Sturm sequences for eight atoms in a Kerr cavity with seven excitations

A boson a and a spin 4 have H = Ua†²a² + δa†a + g(a†S⁻ + aS⁺), with a†a + Sᶻ = 3. Enclose the two lowest levels E₀ and E₁ for
  (a) U = 1, δ = 1, g = 2
  (b) U = 1, δ = 4, g = 1
  (c) U = 3, δ = 2, g = 1
  (d) U = 1, δ = −1, g = 3

Bounds are rounded outwards (lower ones down, upper ones up), and square roots are rounded up. Percentages come from the rounded numbers as printed, and are rounded up.

(a) In the states with k photons, for k = 0 to 7, H is tridiagonal, and the squared element from k to k + 1 is cₖ = g²(k + 1)(7 − k)(k + 2). The diagonal is d = (0, 1, 4, 9, 16, 25, 36, 49), and c = (56, 144, 240, 320, 360, 336, 224). With √c ≤ (7.5, 12, 15.5, 17.9, 19, 18.4, 15), Gershgorin gives E₀ ≥ −24.4. Gaussian elimination writes H − E as a sum of squares, weighted by the pivots q₀ = d₀ − E and qₖ₊₁ = dₖ₊₁ − E − cₖ/qₖ. By Sylvester's law of inertia, as many are negative as there are levels below E. They are exact fractions, shown rounded:
E | pivots (rounded) | levels below E
−19.4 | 19.40, 17.51, 15.18, 12.59, 9.98, 8.32, 15.01, 53.48 | 0
−19.3 | 19.30, 17.40, 15.02, 12.32, 9.34, 5.74, −3.23, 137.73 | 1
−9.2 | 9.20, 4.11, −21.81, 29.20, 14.24, 8.92, 7.55, 28.52 | 1
−9.1 | 9.10, 3.95, −23.39, 28.36, 13.82, 8.04, 3.33, −9.13 | 2
So −19.4 < E₀ < −19.3 and −9.2 < E₁ < −9.1. E₁ − E₀ is 10.2 to within 1.0%.

(b) The diagonal is d = (0, 4, 10, 18, 28, 40, 54, 70), and c = (14, 36, 60, 80, 90, 84, 56). With √c ≤ (3.8, 6, 7.8, 9, 9.5, 9.2, 7.5), Gershgorin gives E₀ ≥ −5.8.
E | pivots (rounded) | levels below E
−3.5 | 3.50, 3.50, 3.21, 2.83, 3.26, 15.93, 52.23, 72.43 | 0
−3.4 | 3.40, 3.28, 2.43, −3.27, 55.88, 41.79, 55.39, 72.39 | 1
1.7 | −1.70, 10.54, 4.88, 4.01, 6.36, 24.15, 48.82, 67.15 | 1
1.8 | −1.80, 9.98, 4.59, 3.13, 0.67, −95.84, 53.08, 67.14 | 2
So −3.5 < E₀ < −3.4 and 1.7 < E₁ < 1.8. E₁ − E₀ is 5.2 to within 2.0%.

(c) The diagonal is d = (0, 2, 10, 24, 44, 70, 102, 140), and c = (14, 36, 60, 80, 90, 84, 56). With √c ≤ (3.8, 6, 7.8, 9, 9.5, 9.2, 7.5), Gershgorin gives E₀ ≥ −7.8.
E | pivots (rounded) | levels below E
−4.3 | 4.30, 3.04, 2.47, 4.05, 28.54, 71.15, 105.12, 143.77 | 0
−4.2 | 4.20, 2.87, 1.64, −8.34, 57.79, 72.64, 105.04, 143.67 | 1
1.9 | −1.90, 7.47, 3.28, 3.81, 21.08, 63.83, 98.78, 137.53 | 1
2 | −2.00, 7.00, 2.86, 1.00, −38.00, 70.37, 98.81, 137.43 | 2
So −4.3 < E₀ < −4.2 and 1.9 < E₁ < 2. E₁ − E₀ is 6.2 to within 1.7%.

(d) The diagonal is d = (0, −1, 0, 3, 8, 15, 24, 35), and c = (126, 324, 540, 720, 810, 756, 504). With √c ≤ (11.3, 18, 23.3, 26.9, 28.5, 27.5, 22.5), Gershgorin gives E₀ ≥ −47.4.
E | pivots (rounded) | levels below E
−39.9 | 39.90, 35.74, 30.84, 25.39, 19.54, 13.45, 7.67, 9.22 | 0
−39.8 | 39.80, 35.63, 30.71, 25.21, 19.25, 12.71, 4.33, −41.65 | 1
−23.9 | 23.90, 17.63, 5.52, −70.92, 42.05, 19.64, 9.40, 5.30 | 1
−23.8 | 23.80, 17.51, 5.29, −75.24, 41.37, 19.22, 8.47, −0.73 | 2
So −39.9 < E₀ < −39.8 and −23.9 < E₁ < −23.8. E₁ − E₀ is 16 to within 0.7%.